Binary alloy on the bcc lattice, with V₁, V₂, V₃, V₄ and V₅

The infinite bcc lattice consists of the integer points (x, y, z) with all three coordinates even or all odd, with metric R² = x² + y² + z². Each site has an occupation n = 0 or 1, and H = Σ V nᵢnⱼ, counting each pair once, with couplings labelled by symmetry class. A solute atom has n = 1, and a host atom n = 0.

class | R² | example | pairs per site
1 | 3 | (0,0,0) to (1,1,1) | 4
2 | 4 | (0,0,0) to (2,0,0) | 3
3 | 8 | (0,0,0) to (2,2,0) | 6
4 | 11 | (0,0,0) to (3,1,1) | 12
5 | 12 | (0,0,0) to (2,2,2) | 4

Bound the least energy per site E₀ at each concentration θ from 0 to 1/2, for (V₁, V₂, V₃, V₄, V₅) = (3, −2, 1, −1, 1), (5, −3, 1, 1, 1) and (5, −3, 3, 3, 2).

With spatial averages θ = ⟨n⟩ and P = ⟨nᵢnⱼ⟩, the energy per site is E = 4V₁P₁ + 3V₂P₂ + 6V₃P₃ + 12V₄P₄ + 4V₅P₅. An inequality that holds in every state of a small cluster can be averaged over all the cluster's symmetry images. That makes it a linear constraint on these moments in any configuration, periodic or not. Below, a, b, c, … are the values on a cluster's sites, in order, and brackets give the classes of their pairs. Coexisting domains of two structures attain the chord between their points (θ, E). Kanamori's method proves a chord to be E₀ by writing E minus the chord as a sum of nonnegative terms.

For (3, −2, 1, −1, 1), E = 12P₁ − 6P₂ + 6P₃ − 12P₄ + 4P₅. A search of periodic cells suggests these structures, with moments (θ, P₁, P₂, P₃, P₄, P₅):
I: the pure host; (0, 0, 0, 0, 0, 0); E = 0
II: solute atoms only where z ≡ 0 mod 3 (3-site cell, C11b order); (1/3, 0, 2/9, 1/9, 1/9, 0); E = −2
III: solute atoms only where 3x − z ≡ 0, 2 mod 8 (4-site cell, space group Imma); (1/2, 1/8, 1/3, 1/4, 7/24, 1/4); E = −3/2

On the 4-site cluster a (0,0,0), b (1,1,1), c (3,1,1), d (0,2,2) [ab, bd in class 1; bc in 2; ad in 3; ac, cd in 4], the integer N = a+b−c+d has ⟨N⟩ = 2θ and ⟨N²⟩ = 4θ + 4P₁ − 2P₂ + 2P₃ − 4P₄, so N(N−1) ≥ 0 gives L₁ = θ + 2P₁ − P₂ + P₃ − 2P₄ ≥ 0.
Chord I–II is exact, as E + 6θ = 6L₁ + 4P₅ ≥ 0.
On the straight row a (0,0,0), b (1,1,1), c (2,2,2) [ab, bc in 1; ac in 5], (a+b+c−1)(a+b+c−2) ≥ 0 gives L₂ = 1 − 3θ + 2P₁ + P₅ ≥ 0.
On a (0,0,−2), b (0,−2,0), c (−2,0,0), d (0,0,0), e (1,1,1) [de in 1; ad, bd, cd in 2; ab, ac, bc in 3; ae, be, ce in 4], N = a+b+c−d−e has ⟨N⟩ = θ and ⟨N²⟩ = 5θ + 2P₁ − 6P₂ + 6P₃ − 6P₄, so N(N−1) ≥ 0 gives L₃ = 2θ + P₁ − 3P₂ + 3P₃ − 3P₄ ≥ 0.
On a (1,1,−1), b (−2,0,0), c (0,0,0), d (1,−1,1), e (0,2,2) [ac, cd in 1; bc in 2; ad, ce in 3; ab, ae, bd, de in 4; be in 5], N = a−b+c+d−e has ⟨N⟩ = θ and ⟨N²⟩ = 5θ + 4P₁ − 2P₂ − 8P₄ + 2P₅, so N(N−1) ≥ 0 gives L₄ = 2θ + 2P₁ − P₂ − 4P₄ + P₅ ≥ 0.
On the centred tetrahedron a (0,0,0), b (2,2,0), c (1,1,1), d (2,0,2), e (0,2,2) [ac, bc, cd, ce in 1; ab, ad, ae, bd, be, de in 3], N = a+b+2c+d+e has ⟨N⟩ = 6θ and ⟨N²⟩ = 8θ + 16P₁ + 12P₃, so (N−2)(N−3) ≥ 0 gives L₅ = 3 − 11θ + 8P₁ + 6P₃ ≥ 0.
Chord II–III is exact, as E − (3θ − 3) = 2L₂ + (4/3)L₃ + 2L₄ + (1/3)L₅ ≥ 0.

The formation energies E − 4θ are −10/3 (II) and −7/2 (III). A linear program at fixed θ also bounds E₀, starting from the range that the one-site moment leaves each term alone (Fréchet's inequalities). The table gives its bound at the θ of II and III as larger clusters are admitted, and the worst gap there, relative to the 5/2 by which III beats a random arrangement with the same θ, which has E = 1.

θ | 1/3 | 1/2 | gap
each term alone (Fréchet) | −6 | −9 | 300%
plus L on ≤ 3 sites | −6 | −7 | 220%
plus L on ≤ 4 sites | −2 | −3 | 60%
plus L on ≤ 5 sites | −2 | −3/2 | 0

For (5, −3, 1, 1, 1), E = 20P₁ − 9P₂ + 6P₃ + 12P₄ + 4P₅. The candidates are:
I: θ = 0, E = 0
IV: solute atoms only where z ≡ 0 mod 4 (4-site cell, space group P4/mmm); (1/4, 0, 1/6, 1/12, 0, 0); E = −1
V: solute atoms only where x ≡ 0 mod 2 (2-site cell, B2 order); (1/2, 0, 1/2, 1/2, 0, 1/2); E = 1/2

On (0,0,0), (2,2,0), (0,0,2) [ac in 2; ab in 3; bc in 5], (b+c−a)(b+c−a−1) ≥ 0 gives L₆ = θ − P₂ − P₃ + P₅ ≥ 0.
On a (0,0,0), b (2,0,0), c (0,2,0), d (2,2,0), e (0,0,2) [ab, ac, ae, bd, cd in 2; ad, bc, be, ce in 3; de in 5], N = b+c+e−a−d has ⟨N⟩ = θ and ⟨N²⟩ = 5θ − 10P₂ + 8P₃ − 2P₅, so N(N−1) ≥ 0 gives L₇ = 2θ − 5P₂ + 4P₃ − P₅ ≥ 0.
Chord I–IV is exact, as E + 4θ = (2/3)L₆ + (5/3)L₇ + 20P₁ + 12P₄ + 5P₅ ≥ 0.
On the tetrahedron a (1,1,−1), b (0,2,0), c (−1,−1,1), d (2,0,2) [ab in 1; ad, bc, cd in 4; ac, bd in 5], N = a+b+c+d has ⟨N⟩ = 4θ and ⟨N²⟩ = 4θ + 2P₁ + 6P₄ + 4P₅, so (N−1)(N−2) ≥ 0 gives L₈ = 1 − 4θ + P₁ + 3P₄ + 2P₅ ≥ 0.
Chord IV–V is exact, as E − (6θ − 5/2) = (2/3)L₆ + (5/3)L₇ + (5/2)L₈ + (35/2)P₁ + (9/2)P₄ ≥ 0.
The formation energies E − 33θ are −37/4 (IV) and −16 (V). At θ = 1/2 the linear program's bound, with Fréchet's inequalities always kept, drops from 1/2 to 0 without L₇. No other single L matters there.

For (5, −3, 3, 3, 2), E = 20P₁ − 9P₂ + 18P₃ + 36P₄ + 8P₅. The candidates are:
I: θ = 0, E = 0
VI: solute atoms only at (0,0,0), with periods (2,0,0), (0,4,0), (0,0,4) (8-site cell, space group P4/mmm); (1/8, 0, 1/24, 0, 0, 0); E = −3/8
IV: θ = 1/4, E = 0
VII: solute atoms only at (0,0,0), (0,2,0), (0,2,2), with periods (2,0,0), (0,4,0), (0,0,4) (8-site cell, space group P4/mmm); (3/8, 0, 7/24, 1/4, 0, 1/4); E = 31/8
V: θ = 1/2, E = 17/2

On the tetrahedron a (0,0,0), b (2,0,0), c (0,2,0), d (0,0,2) [ab, ac, ad in 2; bc, bd, cd in 3], N = b+c+d−a has ⟨N⟩ = 2θ and ⟨N²⟩ = 4θ − 6P₂ + 6P₃, so N(N−1) ≥ 0 gives L₉ = θ − 3P₂ + 3P₃ ≥ 0.
Chord I–VI is exact, as E + 3θ = 3L₉ + 20P₁ + 9P₃ + 36P₄ + 8P₅ ≥ 0.
On a (1,1,−1), b (2,0,0), c (0,2,0), d (1,−1,1), e (−1,1,1), f (0,0,2), g (2,2,2), add these lines, whose means follow the arrows:
  −(a + b + c + d + e + f + g) → −7θ
  ab + ac + bd + ce + df + ef → 6P₁
  ad + ae + bc + bf + bg + cf + cg + de + fg → 9P₃
  af + ag + be + cd + dg + eg → 6P₄
Over 2⁷ states the least sum is −1, so L₁₀ = 1 − 7θ + 6P₁ + 9P₃ + 6P₄ ≥ 0.
Chord VI–IV is not proved: E − (3θ − 6/7) = 3L₉ + (6/7)L₁₀ + (104/7)P₁ + (9/7)P₃ + (216/7)P₄ + 8P₅ ≥ 0 falls 3/28 short, at moments (1/7, 0, 1/21, 0, 0, 0) for which no structure was found.
On a (−1,−1,−1), b (0,0,0), c (2,0,0), d (0,2,0), e (1,1,1), f (0,0,2) [ab, be, ce, de, ef in 1; bc, bd, bf in 2; cd, cf, df in 3; ac, ad, af in 4; ae in 5], N = a−b+c+d+e+f has ⟨N⟩ = 4θ and ⟨N²⟩ = 6θ + 2P₁ − 6P₂ + 6P₃ + 6P₄ + 2P₅, so (N−1)(N−2) ≥ 0 gives L₁₁ = 1 − 3θ + P₁ − 3P₂ + 3P₃ + 3P₄ + P₅ ≥ 0.
On a (−1,−1,−1), b (1,1,−1), c (0,0,0), d (2,0,0), e (0,2,0), f (1,−1,1), g (−1,1,1), k (1,1,1), l (0,0,2), m (2,2,2), add:
  6(c + k) − 6(a + m) − 9(b + d + e + f + g + l) → −54θ
  6(bd + be + df + eg + fl + gl) − 2(ac + bc + cf + cg + dk + ek + kl + km) → 20P₁
  −3(bk + cd + ce + cl + fk + gk) → −18P₂
  6(bf + bg + de + dl + el + fg) + 3(ab + af + ag + dm + em + lm) → 54P₃
  6(ad + ae + al + bl + bm + dg + ef + fm + gm) → 54P₄
Over 2¹⁰ states the least sum is −12, so L₁₂ = 6 − 27θ + 10P₁ − 9P₂ + 27P₃ + 27P₄ ≥ 0.
Chord IV–VII is exact, as E − (31θ − 31/4) = (13/4)L₈ + (3/2)L₁₁ + (1/2)L₁₂ + (41/4)P₁ + (33/4)P₄ ≥ 0.
On the tetrahedron a (−1,1,−1), b (0,0,0), c (2,2,0), d (1,1,1) [ab, bd, cd in 1; ad, bc in 3; ac in 4], N = a+b+c+d has ⟨N⟩ = 4θ and ⟨N²⟩ = 4θ + 6P₁ + 4P₃ + 2P₄, so (N−1)(N−2) ≥ 0 gives L₁₃ = 1 − 4θ + 3P₁ + 2P₃ + P₄ ≥ 0.
Chord VII–V is exact, as E − (37θ − 10) = (5/2)L₈ + 3L₁₁ + (9/2)L₁₃ + P₁ + 15P₄ ≥ 0.
The formation energies E − 73θ are −19/2 (VI), −73/4 (IV), −47/2 (VII) and −28 (V). At θ = 1/2 the linear program's bound drops from 17/2 to 437/56 without L₈, 3469/412 without L₁₁ and 31/4 without L₁₃. No other single L matters there.

The searches whose results were kept took 0.3 s, with candidate clusters and inequalities already listed.